Raising a lower bound with batches of operators: 8 electrons in 6 orbitals of NiClH

NiClH, bent to 120°. It lies in the xy plane. Bond lengths in Å: Ni–H 1.52. We keep 8 electrons in 6 localized ROHF/def2-SVP orbitals of the triplet, and freeze the other 38. Filled in the mean field: 1 = d(Ni), 2 = p(Cl), 3 = σ(Ni–H). Half filled: 4 = dyz(Ni), 5 = d′(Ni). Empty: 6 = σ*(Ni–H).

Let a_p and b_p remove an up and a down electron from orbital p, and E_pq = a_p†a_q + b_p†b_q. Then H = Σ h_pq E_pq + ½ Σ (pq|rs) (E_pq E_rs − δ_qr E_ps) is defined by these rounded integrals, with h_pq = h_qp and (pq|rs) = (qp|rs) = (rs|pq). Any others are set to zero. That can drop small repulsion integrals. With that and the rounding, this H is only a model of the active space. Energies are in millihartree.
h11 = −4928, h22 = −2514, h33 = −2902, h44 = −4853, h55 = −4765, h66 = −2302, h12 = −51, h13 = 90, h15 = −24, h16 = 260, h23 = 52, h25 = −230, h26 = 123, h35 = −488, h36 = −46, h56 = −162
(11|11) = 1007, (11|22) = 293, (11|33) = 389, (11|44) = 947, (11|55) = 932, (11|66) = 357, (22|22) = 492, (22|33) = 191, (22|44) = 293, (22|55) = 285, (22|66) = 242, (33|33) = 526, (33|44) = 376, (33|55) = 390, (33|66) = 335, (44|44) = 1032, (44|55) = 910, (44|66) = 355, (55|55) = 966, (55|66) = 354, (66|66) = 297
(12|12) = 4, (13|13) = 7, (14|14) = 36, (15|15) = 27, (16|16) = 12, (24|24) = 3, (25|25) = 7, (26|26) = 20, (34|34) = 3, (35|35) = 27, (36|36) = 71, (45|45) = 43, (46|46) = 5, (56|56) = 11
(11|13) = −19, (11|15) = 7, (11|16) = −77, (11|23) = −7, (11|25) = 52, (11|26) = −33, (11|35) = 113, (11|36) = 33, (11|56) = 45, (22|12) = 12, (22|16) = −7, (22|25) = −15, (22|26) = 49, (22|35) = 19, (22|36) = 15, (33|12) = −4, (33|13) = −13, (33|16) = −14, (33|23) = 7, (33|25) = 16, (33|26) = −25, (33|36) = −106, (33|56) = 20, (44|13) = −16, (44|15) = 6, (44|16) = −71, (44|23) = −7, (44|25) = 53, (44|26) = −33, (44|35) = 108, (44|36) = 38, (44|56) = 43, (55|13) = −16, (55|15) = 6, (55|16) = −69, (55|23) = −5, (55|25) = 54, (55|26) = −32, (55|35) = 120, (55|36) = 31, (55|56) = 49, (66|13) = −5, (66|16) = −8, (66|25) = 9, (66|26) = −13, (66|35) = 10, (66|36) = −31, (66|56) = 11
(13|15) = 5, (13|16) = 5, (14|46) = −4, (15|56) = −3, (16|25) = −5, (16|35) = −11, (16|56) = −5, (23|26) = 3, (23|36) = −7, (24|45) = 5, (25|26) = −7, (25|35) = 7, (26|56) = −3, (34|45) = 6, (34|46) = 3, (35|36) = 16, (35|56) = 10, (36|56) = −8, (45|46) = 3

E₀ is the lowest energy of this finite-basis H for 8 electrons with total spin 1. ⟨H⟩ is linear in the moments γ_pq = ⟨E_pq⟩ and Γ(pq|rs) = ⟨E_pq E_rs⟩ − δ_qr γ_ps, the spin-free one- and two-electron reduced density matrices (RDMs). As H is real, we can take the state to be real, with γ_pq = γ_qp and Γ(pq|rs) = Γ(rs|pq) = Γ(qp|sr). Minimizing ⟨H⟩ over all values of the moments that meet a chosen set of necessary conditions is a semidefinite program, and gives a lower bound (the variational 2-RDM method, or bootstrap).

Our operators are the excitations E_pq, the triplet excitations M_pq = √6 b_p†a_q, the singlet pairs S_pq = b_q a_p + b_p a_q, the triplet pairs T_pq = √6 a_q a_p, the hole pairs S† and T†, and c_p = √2 a_p and c†. The square roots only clear fractions. Averaging a state over all directions of its spin leaves γ and Γ unchanged, so we always do so, for trial states too. Then γ and Γ determine the averages of our operators' products, through ⟨a_p†a_q⟩ = γ_pq/2, ⟨a_p†b_r†b_s a_q⟩ = [2Γ(pq|rs) + Γ(ps|rq)]/6 and ⟨a_p†a_r†a_s a_q⟩ = [Γ(pq|rs) − Γ(ps|rq)]/6, and the same with a and b exchanged.

The N-representability conditions that we impose are:
- Sum rules, two for the number of electrons and one for the total spin: Σ γ_pp = 8, Σ_r Γ(pq|rr) = 7γ_pq and Σ Γ(pq|qp) = −20.
- The square O†O has ⟨O†O⟩ ≥ 0 for every real combination O of the operators in a chosen basis, so that their moment matrix ⟨A†B⟩ is positive semidefinite. It has a block for each type of operator, and the constant 1 counts as type E. Complete blocks give the P (S, T), Q (S†, T†) and G (E, M) conditions.

For a cubic operator O, the three-body terms cancel in the anticommutator {O†, O} = O†O + OO†, which we take as its square. So ⟨{O†, O}⟩ ≥ 0 is one more condition on the same moments (Erdahl). Cubic operators in the basis get blocks of their own, with entries ⟨{A†, B}⟩. The blocks Ec and Ma hold the products E_pq c_r (spin 1/2) and M_pq a_r (spin 3/2), and if complete they give the T2 condition. Sc and Ta hold S_pq c_r (spin 1/2) and T_pq a_r (spin 3/2), and give T1. Not all are independent, as S_pq c_r + S_qr c_p + S_rp c_q = 0.

This H is small enough to diagonalize, so we do that first. To make a trial state, we take the main kets of the exact lowest state, and optimize and round their amplitudes. This trial state, which we don't normalize, gives an upper bound. In its kets, pq creates the singlet pair a_p†b_q† + a_q†b_p†, pp creates a_p†b_p†, and a lone p creates a_p†.
ψ = 500|11 22 33 4 5⟩ + 50|22 33 55 1 4⟩ − 42|11 22 66 4 5⟩ − 24|11 22 35 4 6⟩ + 14|16 22 55 3 4⟩ + 9|11 22 55 3 4⟩ + 9|11 22 55 4 6⟩ + 9|11 22 66 3 4⟩ − 9|11 33 66 4 5⟩ − 8|11 22 33 4 6⟩ − 7|11 22 45 3 6⟩ + 5|16 33 55 2 4⟩ − 4|11 22 36 4 5⟩ − 3|11 33 55 4 6⟩ − 3|14 22 33 5 6⟩ − 3|22 33 66 4 5⟩ − 3|22 34 55 1 6⟩ − 3|22 55 66 1 4⟩ + 2|11 23 66 4 5⟩ − 2|11 25 33 4 6⟩ + 2|11 33 66 2 4⟩ + 2|22 33 66 1 4⟩ + |13 22 66 4 5⟩ − |33 55 66 1 4⟩
Its energy is U ≈ −17609.874, and its correlation energy, counted from its first ket, is 8.9. The orbitals hold 1.99, 2.00, 1.98, 1.00, 1.01 and 0.02 electrons. By the gap we mean U minus the lower bound, and by a gain or loss a rise or fall of the lower bound. We also use E₀ to judge our progress and decide when to stop.

We start with every linear and quadratic operator in the basis. The bound is then −17611.856.

For a large molecule, one solve for each operator is too slow, so here we add batches of up to 5. A candidate is an operator or small group that would give its block a negative eigenvalue at the minimizer, and its square is that of the lowest eigenvector. In each round we shortlist up to 80 candidates, by cheap estimates that use ψ. Choices are made before rounding, and ties or very near ties are broken arbitrarily. Gains, losses and computed bounds follow from the rounded gaps, so a very small gain or loss shows as zero. Moments, matrix entries, weights and other diagnostics are each rounded from unrounded values, so they can disagree in the last digits, or show as zero when small. Numbers are computed in floating point unless they are called proved. Proved bounds are rounded outwards, and the windows between them come from the printed numbers, as do percentages. By the minimizer we mean the optimal moments, taken near their analytic centre if they aren't unique.

If a square averages to −v at the minimizer, forcing it up to zero should raise the bound by about kv²/2, where k is its stiffness. A new operator often gains more than that, since it allows other squares too. One extra solve gives the stiffness of every square: 1/k = gᵀ(∇²Φ)⁻¹g, where g is the gradient of that average with respect to the independent moments, and Φ = −μ Σ log det is the interior-point solver's barrier, summed over the blocks and scalar inequalities, at the central path's point with μ = gap/200.

Candidates can overlap, if they push the minimizer the same way. With C_ij = g_iᵀ(∇²Φ)⁻¹g_j, the overlap of two is C_ij/√(C_ii C_jj), and a batch's joint estimate is the maximum of w·v − wᵀCw/2 over weights w ≥ 0. We fill batches in several ways: by violation per operator, by estimate per operator, by whatever adds most to the joint estimate per operator, and by estimate within each of the two most promising blocks, if that gives a full batch that is new. To offset the factors √6, we divide the violations in blocks Ma and Ta by 1.5 before comparing them. We then solve again for each batch and keep the best. The gains of single candidates and pairs are shown only for comparison, and the pairs are mostly those with the lowest and highest overlaps.

Round 1. The gap is 1.982.
The candidates in any of the batches:
add | lowest eigenvector of the enlarged matrix | eigenvalue −v | eigenvector's square in ψ | k | kv²/2 | gain
E41c3, E43c6, E46c3, E46c6 | 0.7 E43c6 − 0.7 E46c3 + 0.07 E41c3 + 0.07 E46c6 | −0.032 | 0.014 | 660 | 0.34 | 0.260
E43c6 | E43c6 | −0.011 | 0.0077 | 1400 | 0.085 | 0.061
E46c3 | E46c3 | −0.0056 | 0.0049 | 1100 | 0.017 | 0.019
S14c3, S46c3 | S46c3 − 0.07 S14c3 | −0.013 | 0.012 | 1200 | 0.10 | 0.069
S34c6 | S34c6 | −0.0092 | 0.0077 | 1600 | 0.068 | 0.052
Some pairs of them:
one | other | overlap | gain from both
E41c3, E43c6, E46c3, E46c6 | S14c3, S46c3 | 0.66 | 0.260
E41c3, E43c6, E46c3, E46c6 | S34c6 | 0.61 | 0.260
E43c6 | S34c6 | 0.87 | 0.061
E46c3 | S34c6 | 0.08 | 0.086
The batches:
filled by | candidates | sum of estimates | joint estimate | gain
most violated | E43c6; S34c6; S14c3, S46c3; E46c3 | 0.270 | 0.16 | 0.165
highest estimates | E41c3, E43c6, E46c3, E46c6; S34c6 | 0.408 | 0.35 | 0.260
best joint estimate | E41c3, E43c6, E46c3, E46c6; S34c6 | 0.408 | 0.35 | 0.260
We keep E41c3, E43c6, E46c3, E46c6 and S34c6.

The dual solution is a certificate: it writes ⟨H⟩ as the bound plus nonnegative terms, such as weighted squares. A term's slack is its value in ψ, so the slacks add up to the gap and show where the bound, or ψ, falls short. In a tight certificate, an operator's square can therefore have a large weight only if the operator nearly annihilates ψ. A certificate's split into squares isn't unique, so squares that we quote in different places can come from different splits.

Round 2. The gap is 1.722.
Terms with most slack, taking at most one from each block: the square of E66 + 0.96 E33 + 0.83 E22 − 3.38 + … with weight 127 has 0.40; the square of M36 + 0.37 M66 − 0.22 M15 + 0.2 M35 + … with weight 57 has 0.25; the square of E43c6 − 0.89 E46c3 + 0.1 E46c6 + 0.07 E41c3 with weight 6.5 has 0.12.
The candidates in any of the batches:
add | eigenvector | −v | in ψ | k | kv²/2 | gain
E13c6, E56c3, E56c6 | 0.8 E56c3 − 0.6 E13c6 − 0.05 E56c6 | −0.0054 | 0.0037 | 2000 | 0.029 | 0.029
E43c3 | 0.9 E43c6 − 0.5 E46c3 − 0.06 E43c3 + 0.06 E46c6 + … | −0.0038 | 0.0059 | 6000 | 0.043 | 0.037
E45c3 | 0.7 E46c3 + 0.6 E45c3 − 0.5 E43c6 − 0.1 E41c3 + … | −0.012 | 0.0062 | 630 | 0.045 | 0.053
S11c6, S33c6, S36c5 | 0.9 S33c6 + 0.5 S36c5 − 0.2 S11c6 | −0.0070 | 0.0068 | 2800 | 0.069 | 0.082
S33c5, S56c3 | S56c3 − 0.03 S33c5 | −0.0019 | 0.0044 | 1500 | 0.003 | 0.003
S33c5, S56c3, S66c3 | 0.9 S56c3 − 0.5 S66c3 − 0.04 S33c5 | −0.0076 | 0.0039 | 1500 | 0.043 | 0.043
Some pairs of them:
one | other | overlap | gain from both
E13c6, E56c3, E56c6 | E45c3 | −0.12 | 0.086
E13c6, E56c3, E56c6 | S33c5, S56c3 | 0.44 | 0.029
E13c6, E56c3, E56c6 | S33c5, S56c3, S66c3 | 0.34 | 0.057
E43c3 | S33c5, S56c3, S66c3 | 0.01 | 0.082
The batches:
filled by | candidates | sum of estimates | joint estimate | gain
most violated | E45c3; E43c3; S33c5, S56c3, S66c3 | 0.131 | 0.13 | 0.132
highest estimates | E45c3; E43c3; S11c6, S33c6, S36c5 | 0.157 | 0.15 | 0.151
best joint estimate | E45c3; E43c3; S11c6, S33c6, S36c5 | 0.157 | 0.15 | 0.151
block Ec only | E45c3; E43c3; E13c6, E56c3, E56c6 | 0.117 | 0.12 | 0.120
block Sc only | S11c6, S33c6, S36c5; S33c5, S56c3 | 0.072 | 0.070 | 0.135
We keep E43c3, E45c3, S11c6, S33c6 and S36c5. To see why E43c6 and E43c3 go together, note that E43c6|11 22 35 4 6⟩ = −E43c3|11 22 33 4 5⟩ and E43c6|11 22 45 3 6⟩ = −E43c3|11 22 33 4 5⟩. In ψ, |11 22 35 4 6⟩, |11 22 45 3 6⟩ and |11 22 33 4 5⟩ have amplitudes −24, −7 and 500, so they cancel in E43c6 − 0.062 E43c3. Its square averages to 0.0043 in ψ, against 0.0077 for E43c6 alone. The new certificate has E43c3 in the square of E46c3 − 0.93 E43c6 + 0.24 E45c3 + 0.06 E43c3 + …, with weight 5.9, and its cross terms with E43c3 supply 1.4 of the coefficient 6 of Γ(34|46) in ⟨H⟩.

Round 3. The gap is 1.571.
Slack in each block or other part of the certificate, leaving out any that rounds to zero: E 0.61, M 0.32, S 0.06, S† 0.35, T† 0.04, Ec 0.09, Sc 0.10.
The candidates in any of the batches:
add | eigenvector | −v | in ψ | k | kv²/2 | gain
E13c6, E56c3 | 0.7 E13c6 − 0.7 E56c3 | −0.0035 | 0.0042 | 1700 | 0.010 | 0.013
E45c1 | 0.7 E46c3 − 0.6 E43c6 − 0.2 E45c1 + 0.07 E45c3 + … | −0.00062 | 0.0083 | 9800 | 0.002 | 0.006
E46c5 | 0.8 E46c3 − 0.4 E43c6 + 0.4 E45c3 + 0.04 E46c5 + … | −0.0014 | 0.0072 | 6200 | 0.006 | 0.011
E54c3 | 0.8 E46c3 + 0.5 E54c3 − 0.4 E43c6 + 0.07 E45c3 + … | −0.0045 | 0.0075 | 1300 | 0.013 | 0.023
S13c6, S56c3 | 0.8 S56c3 − 0.5 S13c6 + 0.4 S33c6 − 0.2 S36c5 + … | −0.0056 | 0.0032 | 2200 | 0.034 | 0.075
S22c6 | 0.8 S33c6 + 0.6 S36c5 − 0.2 S11c6 − 0.1 S22c6 | −0.0016 | 0.0036 | 25000 | 0.032 | 0.034
S35c6 | 0.8 S33c6 − 0.6 S35c6 − 0.2 S36c5 − 0.2 S11c6 | −0.0031 | 0.0048 | 7000 | 0.034 | 0.045
S44c3, S56c3 | 0.8 S56c3 + 0.5 S44c3 − 0.3 S36c5 + 0.3 S33c6 + … | −0.011 | 0.0033 | 330 | 0.020 | 0.070
S55c6 | 0.8 S33c6 + 0.6 S36c5 − 0.2 S11c6 + 0.2 S55c6 | −0.00094 | 0.0049 | 24000 | 0.011 | 0.018
S56c3 | 0.7 S56c3 + 0.7 S33c6 − 0.1 S11c6 + 0.03 S36c5 | −0.0035 | 0.0046 | 4000 | 0.025 | 0.045
S66c5 | 0.9 S33c6 + 0.3 S36c5 − 0.2 S11c6 − 0.03 S66c5 | −0.0020 | 0.0070 | 11000 | 0.022 | 0.031
Some pairs of them:
one | other | overlap | gain from both
E54c3 | S44c3, S56c3 | 0.85 | 0.071
E54c3 | S56c3 | −0.13 | 0.070
S35c6 | S56c3 | 0.79 | 0.045
The batches:
filled by | candidates | sum of estimates | joint estimate | gain
most violated | S44c3, S56c3; E54c3; S35c6; S66c5 | 0.089 | 0.059 | 0.078
highest estimates | S35c6; S22c6; S56c3; S66c5; E54c3 | 0.126 | 0.079 | 0.134
best joint estimate | S35c6; S22c6; E54c3; S13c6, S56c3 | 0.113 | 0.10 | 0.153
block Sc only | S35c6; S22c6; S56c3; S66c5; S55c6 | 0.124 | 0.062 | 0.124
block Ec only | E54c3; E46c5; E13c6, E56c3; E45c1 | 0.031 | 0.031 | 0.053
We keep E54c3, S13c6, S22c6, S35c6 and S56c3. The new certificate has E54c3 in the square of E46c3 − 0.91 E43c6 + 0.2 E45c3 + 0.19 E54c3 + …, with weight 7.0.

Round 4. The gap is 1.418.
The candidates in any of the batches:
add | eigenvector | −v | in ψ | k | kv²/2 | gain
E46c5 | 0.8 E46c3 − 0.5 E43c6 + 0.4 E45c3 + 0.04 E46c5 + … | −0.0013 | 0.0060 | 7200 | 0.006 | 0.012
S15c3, S55c3 | 0.7 S56c3 + 0.5 S55c3 − 0.4 S36c5 − 0.3 S13c6 + … | −0.0080 | 0.0053 | 540 | 0.017 | 0.045
S15c6 | 0.8 S33c6 + 0.3 S56c3 − 0.3 S35c6 + 0.3 S15c6 + … | −0.0021 | 0.0033 | 9400 | 0.021 | 0.035
S23c6 | 0.8 S33c6 + 0.4 S23c6 − 0.3 S35c6 + 0.2 S36c5 + … | −0.0012 | 0.0028 | 7500 | 0.005 | 0.014
S33c5, S66c3 | 0.6 S66c3 − 0.6 S56c3 + 0.4 S35c6 + 0.2 S36c5 + … | −0.0089 | 0.0048 | 1400 | 0.055 | 0.083
Some pairs of them:
one | other | overlap | gain from both
S15c3, S55c3 | S33c5, S66c3 | 0.28 | 0.100
S15c6 | S23c6 | 0.08 | 0.050
S15c6 | S33c5, S66c3 | 0.03 | 0.108
S23c6 | S33c5, S66c3 | −0.16 | 0.107
The batches:
filled by | candidates | sum of estimates | joint estimate | gain
most violated | S33c5, S66c3; S15c3, S55c3; S15c6 | 0.093 | 0.080 | 0.135
highest estimates | S33c5, S66c3; S15c6; S15c3, S55c3 | 0.093 | 0.080 | 0.135
best joint estimate | S33c5, S66c3; S15c6; S23c6; E46c5 | 0.087 | 0.090 | 0.144
We keep E46c5, S15c6, S23c6, S33c5 and S66c3.

Round 5. The gap is 1.274.
The candidates in any of the batches:
add | eigenvector | −v | in ψ | k | kv²/2 | gain
S11c3 | 0.8 S66c3 − 0.4 S56c3 + 0.3 S33c6 + 0.018 S11c3 + … | −0.0021 | 0.0059 | 5200 | 0.011 | 0.019
S12c6 | 0.8 S33c6 + 0.4 S13c6 + 0.3 S36c5 + 0.1 S12c6 + … | −0.00074 | 0.0038 | 17000 | 0.005 | 0.010
S15c3, S55c3 | 0.6 S56c3 + 0.5 S55c3 − 0.4 S36c5 − 0.3 S66c3 + … | −0.0055 | 0.0052 | 450 | 0.007 | 0.028
S16c3 | 0.7 S13c6 − 0.4 S56c3 + 0.3 S66c3 + 0.3 S16c3 + … | −0.0012 | 0.0020 | 13000 | 0.009 | 0.015
S22c3 | 0.8 S66c3 − 0.5 S56c3 + 0.3 S35c6 + 0.023 S22c3 + … | −0.0039 | 0.0031 | 6500 | 0.049 | 0.050
S33c1 | 0.7 S66c3 + 0.5 S35c6 − 0.4 S56c3 − 0.022 S33c1 + … | −0.0030 | 0.0048 | 4700 | 0.021 | 0.031
S33c1, S55c6, S66c5 | 0.6 S35c6 − 0.5 S56c3 + 0.4 S66c3 − 0.3 S55c6 + … | −0.0076 | 0.0044 | 1500 | 0.043 | 0.098
S55c6 | 0.5 S66c3 − 0.5 S56c3 + 0.5 S35c6 − 0.3 S55c6 + … | −0.0025 | 0.0054 | 4300 | 0.013 | 0.033
Some pairs of them:
one | other | overlap | gain from both
S11c3 | S22c3 | 0.65 | 0.086
S11c3 | S33c1 | 0.58 | 0.058
S12c6 | S33c1 | −0.01 | 0.041
S15c3, S55c3 | S33c1 | 0.10 | 0.056
The batches:
filled by | candidates | sum of estimates | joint estimate | gain
most violated | S22c3; S33c1; S15c3, S55c3; S55c6 | 0.090 | 0.055 | 0.150
highest estimates | S22c3; S33c1; S55c6; S11c3; S16c3 | 0.103 | 0.057 | 0.186
best joint estimate | S22c3; S33c1, S55c6, S66c5; S12c6 | 0.097 | 0.079 | 0.165
We keep S11c3, S16c3, S22c3, S33c1 and S55c6. Note that S66c3|11 33 66 4 5⟩ = S22c3|11 22 33 4 5⟩. These kets have amplitudes −9 and 500 in ψ, so they cancel in S66c3 + 0.018 S22c3. Its square averages to 0.0032 in ψ, against 0.0058 for S66c3 alone.

Round 6. The gap is 1.088.
The candidates in any of the batches:
add | eigenvector | −v | in ψ | k | kv²/2 | gain
S15c3, S55c3 | 0.6 S55c3 + 0.4 S66c3 + 0.4 S56c3 − 0.4 S36c5 + … | −0.0062 | 0.0041 | 530 | 0.010 | 0.036
S16c5 | 0.6 S66c3 − 0.4 S13c6 + 0.3 S35c6 + 0.2 S16c5 + … | −0.00071 | 0.0022 | 28000 | 0.007 | 0.013
S25c3 | 0.9 S66c3 − 0.3 S56c3 + 0.3 S35c6 − 0.03 S25c3 + … | −0.0020 | 0.0033 | 4900 | 0.010 | 0.022
S26c3 | 0.6 S66c3 + 0.5 S26c3 − 0.5 S56c3 + 0.3 S35c6 + … | −0.0013 | 0.0023 | 9400 | 0.008 | 0.019
S35c1 | 0.6 S66c3 − 0.5 S13c6 + 0.3 S35c6 + 0.03 S35c1 + … | −0.0010 | 0.0017 | 22000 | 0.011 | 0.019
S36c2 | 0.6 S66c3 − 0.5 S36c2 − 0.4 S56c3 + 0.3 S35c6 + … | −0.0014 | 0.0025 | 9400 | 0.009 | 0.019
Some pairs of them:
one | other | overlap | gain from both
S15c3, S55c3 | S25c3 | −0.13 | 0.070
S16c5 | S25c3 | 0.09 | 0.035
S16c5 | S35c1 | 0.41 | 0.024
S26c3 | S36c2 | 0.98 | 0.019
The batches:
filled by | candidates | sum of estimates | joint estimate | gain
most violated | S15c3, S55c3; S25c3; S36c2; S26c3 | 0.037 | 0.030 | 0.081
highest estimates | S35c1; S25c3; S36c2; S26c3; S16c5 | 0.045 | 0.027 | 0.060
best joint estimate | S35c1; S36c2; S25c3; S15c3, S55c3 | 0.040 | 0.038 | 0.098
We keep S15c3, S25c3, S35c1, S36c2 and S55c3.

Round 7. The gap is 0.990.
Terms with most slack: the square of E22 + 0.92 E66 + 0.89 E33 − 3.53 + … with weight 110 has 0.17; the square of M36 + 0.13 M35 − 0.11 M15 − 0.09 M63 + … with weight 77 has 0.10; the square of E46c3 − 0.92 E43c6 + 0.18 E45c3 + 0.12 E54c3 + … with weight 8.0 has 0.09.
The candidates in any of the batches:
add | eigenvector | −v | in ψ | k | kv²/2 | gain
E45c6 | 0.8 E43c6 − 0.5 E46c3 − 0.3 E45c6 + 0.2 E45c3 + … | −0.0010 | 0.0048 | 2500 | 0.001 | 0.005
S12c6 | 0.8 S33c6 + 0.3 S23c6 + 0.3 S13c6 + 0.1 S12c6 + … | −0.00043 | 0.0028 | 32000 | 0.003 | 0.007
S23c1 | 0.6 S33c6 − 0.4 S35c6 + 0.4 S56c3 + 0.007 S23c1 + … | −0.00017 | 0.0017 | 89000 | 0.001 | 0.004
S26c1 | 0.6 S66c3 + 0.5 S33c6 + 0.4 S13c6 − 0.09 S26c1 + … | −0.00025 | 0.0023 | 58000 | 0.002 | 0.004
S44c3 | 0.8 S66c3 + 0.4 S44c3 + 0.2 S55c3 − 0.2 S36c5 + … | −0.0026 | 0.0020 | 650 | 0.002 | 0.008
S44c3, S66c1 | 0.8 S66c3 + 0.3 S44c3 + 0.3 S55c3 − 0.3 S66c1 + … | −0.0043 | 0.0027 | 770 | 0.007 | 0.020
S44c6 | S44c6 − 0.2 S33c6 − 0.06 S66c3 − 0.06 S23c6 + … | −0.0023 | 0.00011 | 160 | <0.001 | 0.003
S66c1 | 0.7 S66c3 + 0.5 S55c3 + 0.3 S56c3 − 0.3 S66c1 + … | −0.0019 | 0.0036 | 2500 | 0.005 | 0.010
S66c5 | 0.6 S56c3 + 0.5 S55c3 − 0.4 S33c6 + 0.05 S66c5 + … | −0.0026 | 0.0041 | 1700 | 0.006 | 0.020
Some pairs of them:
one | other | overlap | gain from both
S12c6 | S26c1 | 0.35 | 0.010
S44c3, S66c1 | S44c6 | −0.29 | 0.021
S66c1 | S66c5 | 0.66 | 0.036
The batches:
filled by | candidates | sum of estimates | joint estimate | gain
most violated | S44c3; S66c5; S44c6; S66c1; E45c6 | 0.014 | 0.010 | 0.054
highest estimates | S66c5; S66c1; S12c6; S44c3; S26c1 | 0.018 | 0.011 | 0.062
best joint estimate | S66c5; S44c3, S66c1; S12c6; S23c1 | 0.017 | 0.015 | 0.061
We keep S12c6, S26c1, S44c3, S66c1 and S66c5.

With 35 operators added, the bound is −17610.802 and the gap is 0.928. We stop here, because none of the batches that we try next would close even a twentieth of the gap.

Gains from completing one block: Ec → 0.769; Ma → 0.233; Sc → 0.095; Ta → 0.000.
Completing every cubic block would leave a gap of 0.158.

Call an orbital full if it holds over 1.5 electrons in ψ, empty if under 0.5, and otherwise half-full. This is what the bound loses when a whole class of operators is taken out of the basis, leaving aside the constant and any linear operators:
block | takes electrons from | puts them into | operators | loss
Ec | full, full | half-full | 2 | 0.154
Ec | empty, full | half-full | 2 | 0.279
Ec | full, half-full | half-full | 2 | 0.051
Ec | empty, half-full | half-full | 1 | 0.010
Ec | empty, empty | half-full | 1 | 0.034
Sc | full, full, full | – | 3 | 0.179
Sc | empty, full, full | – | 9 | 0.346
Sc | full, full, half-full | – | 4 | 0.250
Sc | empty, full, half-full | – | 5 | 0.353
Sc | full, half-full, half-full | – | 2 | 0.046
Sc | empty, half-full, half-full | – | 1 | 0.030
Sc | empty, empty, full | – | 2 | 0.249
Sc | empty, empty, half-full | – | 1 | 0.034

The sum-of-squares certificate for the conditions that we chose, rounded to rational numbers and verified in exact arithmetic, proves E₀ ≥ −17610.803. These are some of its main squares:
weight | operator | slack
181 | E22 + 0.93 E66 + 0.93 E33 − 3.66 + … | 0.13
343 | S56c3 + 0.98 S36c5 + 0.96 S35c6 + … | 0.001
26 | S35c6 + 0.56 S66c3 + 0.53 S36c5 − 0.32 S33c6 + … | 0.04
22 | S33c6 + 0.45 S23c6 + 0.27 S15c6 − 0.18 S55c3 + … | 0.08
17 | S13c6 + 0.54 S16c3 − 0.38 S66c3 − 0.15 S15c6 + … | 0.04
8.8 | S66c3 + 0.27 S55c3 − 0.19 S36c2 − 0.18 S66c1 + … | 0.03
The sum E33 + E66 counts the electrons in σ(Ni–H) and σ*(Ni–H) together, and that number fluctuates much less than its parts: its variance is 0.0031 in ψ, against 0.036 for E66 alone.
Since S13c6 takes an electron from the nearly empty σ*(Ni–H), and its adjoint puts an electron into the nearly full d(Ni), both nearly annihilate ψ, and its square averages to only 0.0082 there.
Since S66c3 takes an electron from the nearly empty σ*(Ni–H), and its adjoint puts an electron into the nearly full σ(Ni–H), both nearly annihilate ψ, and its square averages to only 0.0058 there.

With the trial state, we have proved −17610.803 ≤ E₀ ≤ −17609.874, a window of 0.929, or 10% of ψ's correlation energy. Our earlier diagonalization gave E₀ ≈ −17609.919, so the lower bound is off by 0.884 and the upper by 0.045.